Whole electrons as constraints: XeC⁺ as its bond stretches, (9e, 7o)

The bond length is set to r = 2.19, 3.2, 3.7 and 4.4 Å. At each point H is the Coulomb Hamiltonian of 9 electrons in the 7 active orbitals of a ²B₂ CASSCF/def2-SVP (core potential on Xe) solution, with 11 inner orbitals (6 a₁, 1 a₂, 2 b₁, 2 b₂) kept full. This finite model is defined by its integrals in double precision, and its lower bounds say nothing about the continuum.

The active orbitals are rotated to diagonalize their Löwdin population on one side of the bond, A (Xe), assigned to A if that exceeds ½, and made natural within each side. At 4.4 Å, A has orbitals 1, 2 and 3 of these (C2v labels):
1 (b₂): Xe 5pπ
2 (b₁): Xe 5pπ
3 (a₁): Xe 5pσ
4 (a₁): C 2sσ
5 (b₂): C 2pπ
6 (a₁): C 2pσ
7 (b₁): C 2pπ

E(r) is H's lowest doublet eigenvalue, in millihartree (mEh) from −365.632 hartree, and the stretching energy is E(4.4 Å) − E(2.19 Å). Do the density-matrix lower bounds share out fractions of an electron, and what does it buy to forbid that?

Energy bounds are rounded outwards (lower ones down, upper ones up). The gaps and percentages that follow come from the printed numbers, and are rounded up where marked ≤.

⟨H⟩ is linear in the one- and two-electron density matrices (the moments), so its minimum under conditions that every state obeys is a lower bound, here certified in interval arithmetic. The minimizing moments are called the optimum. With annihilators a, occupations n = a†a and their total N, ⟨B†B⟩ ≥ 0 for any linear combination B of monomials aa (D), a†a† (Q) or a†a (G). For aaa (T1) or a†aa (T2), the three-electron terms cancel in ⟨B†B + BB†⟩ ≥ 0. With S_z = S = 1/2, the sum rules are ⟨X(N↑ − 5)⟩ = ⟨X(N↓ − 4)⟩ = ⟨XS₊⟩ = 0 for X = 1 or a†a.

A count K, meaning a sum of occupations with integer coefficients, has integer eigenvalues, so ⟨(K − j)(K − j − 1)⟩ ≥ 0 for every whole j. This cut is linear in the moments. It says that if ⟨K⟩ has the fractional part f, then K's variance is at least f(1 − f), where G only asks for 0.

Full CI gives a numerically exact trial state Ψ, and a stretching energy of 47.383 mEh. Each lower bound below is followed by its gap to the trial energy, as a share of that. N_A counts the active electrons on A, and is listed by its mean and variance (rounded and uncertified).
r | E ≤ | N_A in Ψ | E ≥ by DQG | its N_A | E ≥ by DQG+T1+T2 | its N_A
2.19 Å | 0.350 | 5.268, 0.361 | −3.22 (7.5%) | 5.261, 0.354 | 0.295 (0.12%) | 5.268, 0.361
3.2 Å | 32.292 | 5.849, 0.130 | 30.859 (3.0%) | 5.842, 0.135 | 32.290 (≤ 0.0043%) | 5.849, 0.130
3.7 Å | 42.308 | 5.957, 0.041 | 41.221 (2.3%) | 5.953, 0.045 | 42.306 (≤ 0.0043%) | 5.957, 0.041
4.4 Å | 47.733 | 5.994, 0.006 | 46.738 (2.1%) | 5.990, 0.010 | 47.732 (≤ 0.0022%) | 5.994, 0.006
At 4.4 Å neither optimum clearly breaks the cut for N_A, but other counts can still be too sharp.

At 4.4 Å, Ψ has the leading weights |2222100⟩ 0.944, |2220102⟩ 0.025, |2220120⟩ 0.025, |2212110⟩ 0.0059 (digits are occupations), and the mean occupations 2.00, 2.00, 1.99, 1.90, 1.00, 0.06, 0.05. The DQG optimum has 2.00, 2.00, 1.99, 1.90, 0.98, 0.07, 0.07. A search over coefficients 0 and ±1 now adds, at first one at a time, cuts that are violated by over 0.001 (n with no arrow counts both spins). Each line describes the optimum under the cuts above it, only the first few are shown, and a sum marked ≈ was taken before rounding. From DQG, each line's cut is the best of up to six tried.

From DQG, where E ≥ 46.738:
K = n₄↓ + n₆↑ + n₇↓ has the mean 1.0110 and the variance 0.0085, below 0.0110×0.9890 = 0.0109 (in Ψ, 1.0035 and 0.0035). Imposing ⟨(K − 1)(K − 2)⟩ ≥ 0 gives E ≥ 46.759, with 2.1% of the gap closed.
K = n₁↑ + n₂↑ + n₄↓ + n₆↓ + n₇↑ has the mean 3.0094 and the variance 0.0059, below 0.0094×0.9906 = 0.0093 (in Ψ, 3.0026 and 0.0026). Imposing ⟨(K − 3)(K − 4)⟩ ≥ 0 gives E ≥ 46.833, with 9.5% of the gap closed so far.
K = n₄↓ + n₆↓ + n₇↓ has the mean 1.0040 and the variance 0.0030, below 0.0040×0.9960 = 0.0040 (in Ψ, 1.0026 and 0.0026). Imposing ⟨(K − 1)(K − 2)⟩ ≥ 0 gives E ≥ 46.839, with 10% of the gap closed so far.
K = n₃↓ + n₆↓ + n₇↑ has the mean 1.0665 and the variance 0.0602, below 0.0665×0.9335 = 0.0621 (in Ψ, 1.0498 and 0.0474). Imposing ⟨(K − 1)(K − 2)⟩ ≥ 0 gives E ≥ 46.843, with 11% of the gap closed so far.

At 3.2 Å, the orbitals are 1 [Xe 5pπ, b₂], 2 [Xe 5pπ, b₁], 3 [Xe 5pσ, a₁], 4 [C 2sσ, a₁], 5 [C 2pπ, b₂], 6 [C 2pσ, a₁] and 7 [C 2pπ, b₁], with the first 3 on A. Ψ has the leading weights |2222100⟩ 0.807, |2212110⟩ 0.139, |2220102⟩ 0.022, |2220120⟩ 0.020, and the mean occupations 2.00, 2.00, 1.85, 1.91, 1.00, 0.19, 0.06. The DQG optimum has 2.00, 1.99, 1.85, 1.90, 0.99, 0.20, 0.08.

From DQG, where E ≥ 30.859:
K = n₄↓ + n₆↓ + n₇↑ has the mean 1.0798 and the variance 0.0710, below 0.0798×0.9202 = 0.0734 (in Ψ, 1.0646 and 0.0608). Imposing ⟨(K − 1)(K − 2)⟩ ≥ 0 gives E ≥ 30.870, with 0.8% of the gap closed.
K = n₁↑ + n₂↑ + n₄↓ + n₅↑ + n₇↑ − n₄↑ − n₇↓ has the mean 2.9932 and the variance 0.0054, below 0.9932×0.0068 = 0.0068 (in Ψ, 2.9960 and 0.0051). Imposing ⟨(K − 2)(K − 3)⟩ ≥ 0 gives E ≥ 30.874, with 1.0% of the gap closed so far.

The lower bounds after up to 12 such cuts each, with the share of each gap that the cut for N_A alone closes, and that all of them close (– if the search found none violated by over 0.001 at the start, or there was no gap):
r | DQG and cuts | N_A alone | all cuts | DQG+T1+T2 and cuts | N_A alone | all cuts
2.19 Å | −3.14 (7.4%) | – | 2.2% | 0.295 (0.12%) | – | –
3.2 Å | 30.874 (3.0%) | – | 1.0% | 32.290 (≤ 0.0043%) | – | –
3.7 Å | 41.301 (2.1%) | – | 7.4% | 42.306 (≤ 0.0043%) | – | –
4.4 Å | 46.844 (1.9%) | – | 11% | 47.732 (≤ 0.0022%) | – | –

At 4.4 Å, DQG with cuts (31 s, the whole search included) is still looser than DQG+T1+T2 without (9.1 s). In this orbital space the stretching energy is at least 46.738 − 0.350 = 46.388 mEh by DQG, and at least 47.732 − 0.350 = 47.382 by DQG+T1+T2.